Eleven impenetrable particles of unequal masses

Point particles of masses 1, 6, 6, 2, 1, 6, 2, 6, 1, 1 and 6 keep that order in a hard box of length 1. H = −Σ(1/mᵢ)∂ᵢ², and ψ vanishes at every contact, so this is a billiard in an 11-simplex. Bound its ground energy E, in units of π².

Bounds are rounded outwards (lower ones down, upper ones up). Percentages come from the printed bounds.

Equal masses m are free fermions with E = 506/m, and adding mass lowers E, so 253/3 ≤ E ≤ 506.

Let s₀, …, s₁₁ be the gaps. Their product φ is positive, and its local energy Hφ/φ, whose minimum is a lower bound (Barta), is 2/(s₀s₁) + 1/(3s₁s₂) + 1/(3s₂s₃) + 1/(s₃s₄) + 2/(s₄s₅) + 1/(3s₅s₆) + 1/(s₆s₇) + 1/(3s₇s₈) + 2/(s₈s₉) + 2/(s₉s₁₀) + 1/(3s₁₀s₁₁). Apply AM–GM with the weights (8, 2, 3, 4, 7, 2, 6, 2, 6, 6, 3)/49. The resulting monomial is least at s = (8, 10, 5, 7, 11, 9, 8, 8, 8, 12, 9, 3)/98, so π²E ≥ 8×49³/(3³·5⁵·6¹²·7¹⁴·8⁴⁴·9¹⁸·10¹⁰·11¹¹·12²⁴·18⁶)^(1/49), or E ≥ 146.2.

Dropping the kinetic energy of every (k + 1)-th particle turns it into a wall that may stand anywhere. A block between walls costs e/length², and by Hölder the blocks together cost at least (Σ∛e)³. Unequal blocks are triangles and tetrahedra, certified by finite elements. Their e and all cube roots are rounded down.

k | frozen particles | blocks' masses and e | cost
1 | 1, 3, 5, 7, 9, 11 | (6) 1/6; (2) 1/2; (6) 1/6; (6) 1/6; (1) 1 | (0.550 + 0.793 + 0.550 + 0.550 + 1)³ ≥ 40.81
1 | 2, 4, 6, 8, 10 | (1) 1; (6) 1/6; (1) 1; (2) 1/2; (1) 1; (6) 1/6 | (1 + 0.550 + 1 + 0.793 + 1 + 0.550)³ ≥ 117.1
2 | 1, 4, 7, 10 | (6, 6) 5/6; (1, 6) 2.475; (6, 1) 2.475; (6) 1/6 | (0.941 + 1.352 + 1.352 + 0.550)³ ≥ 73.82
2 | 2, 5, 8, 11 | (1) 1; (6, 2) 1.555; (6, 2) 1.555; (1, 1) 5 | (1 + 1.158 + 1.158 + 1.709)³ ≥ 126.8
2 | 3, 6, 9 | (1, 6) 2.475; (2, 1) 3.643; (2, 6) 1.555; (1, 6) 2.475 | (1.352 + 1.538 + 1.158 + 1.352)³ ≥ 157.4
3 | 1, 5, 9 | (6, 6, 2) 3.665; (6, 2, 6) 3.514; (1, 6) 2.475 | (1.541 + 1.520 + 1.352)³ ≥ 85.94
3 | 2, 6, 10 | (1) 1; (6, 2, 1) 6.832; (2, 6, 1) 7.398; (6) 1/6 | (1 + 1.897 + 1.948 + 0.550)³ ≥ 157.0
3 | 3, 7, 11 | (1, 6) 2.475; (2, 1, 6) 6.729; (6, 1, 1) 8.718 | (1.352 + 1.887 + 2.058)³ ≥ 148.6
3 | 4, 8 | (1, 6, 6) 5.220; (1, 6, 2) 7.398; (1, 1, 6) 8.718 | (1.734 + 1.948 + 2.058)³ ≥ 189.1

Each particle moves in k of its k + 1 rows, so E ≥ 40.81 + 117.1 ≥ 157.9, E ≥ (73.82 + 126.8 + 157.4)/2 ≥ 179.0 and E ≥ (85.94 + 157.0 + 148.6 + 189.1)/3 ≥ 193.5. From above, try Πsᵃ, with a power a for each gap.

gap | adjacent Σ1/m | a | Σ(1/m)/(2a − 1) | mean s
s₀ | 1 | 3/2 | 1/2 | 4/45.5 = 0.088
s₁ | 1 + 1/6 = 7/6 | 3/2 | 7/12 | 4/45.5 = 0.088
s₂ | 1/6 + 1/6 = 1/3 | 1 | 1/3 | 3/45.5 = 0.066
s₃ | 1/6 + 1/2 = 2/3 | 5/4 | 4/9 | 3.5/45.5 = 0.077
s₄ | 1/2 + 1 = 3/2 | 7/4 | 3/5 | 4.5/45.5 = 0.099
s₅ | 1 + 1/6 = 7/6 | 3/2 | 7/12 | 4/45.5 = 0.088
s₆ | 1/6 + 1/2 = 2/3 | 5/4 | 4/9 | 3.5/45.5 = 0.077
s₇ | 1/2 + 1/6 = 2/3 | 5/4 | 4/9 | 3.5/45.5 = 0.077
s₈ | 1/6 + 1 = 7/6 | 3/2 | 7/12 | 4/45.5 = 0.088
s₉ | 1 + 1 = 2 | 7/4 | 4/5 | 4.5/45.5 = 0.099
s₁₀ | 1 + 1/6 = 7/6 | 3/2 | 7/12 | 4/45.5 = 0.088
s₁₁ | 1/6 | 1 | 1/6 | 3/45.5 = 0.066

With Σ(2a + 1) = 45.5 and the fourth column's sum, Dirichlet's integral gives π²E ≤ 44.5×43.5×(91/15)/4. A polynomial factor improves on it:

degree | terms | E ≤ | excess over 193.5 | time
0 | 1 | 297.5 | 54% | 8 ms
1 | 12 | 291.3 | 51% | 9 ms
2 | 78 | 267.4 | 38% | 20 ms
3 | 364 | 260.1 | 34% | 0.4 s

So 193.5 ≤ E ≤ 260.1, where the lower bound is that of k = 3. The last trial state has the mean gaps (0.085, 0.089, 0.062, 0.076, 0.100, 0.091, 0.076, 0.076, 0.092, 0.109, 0.092, 0.052).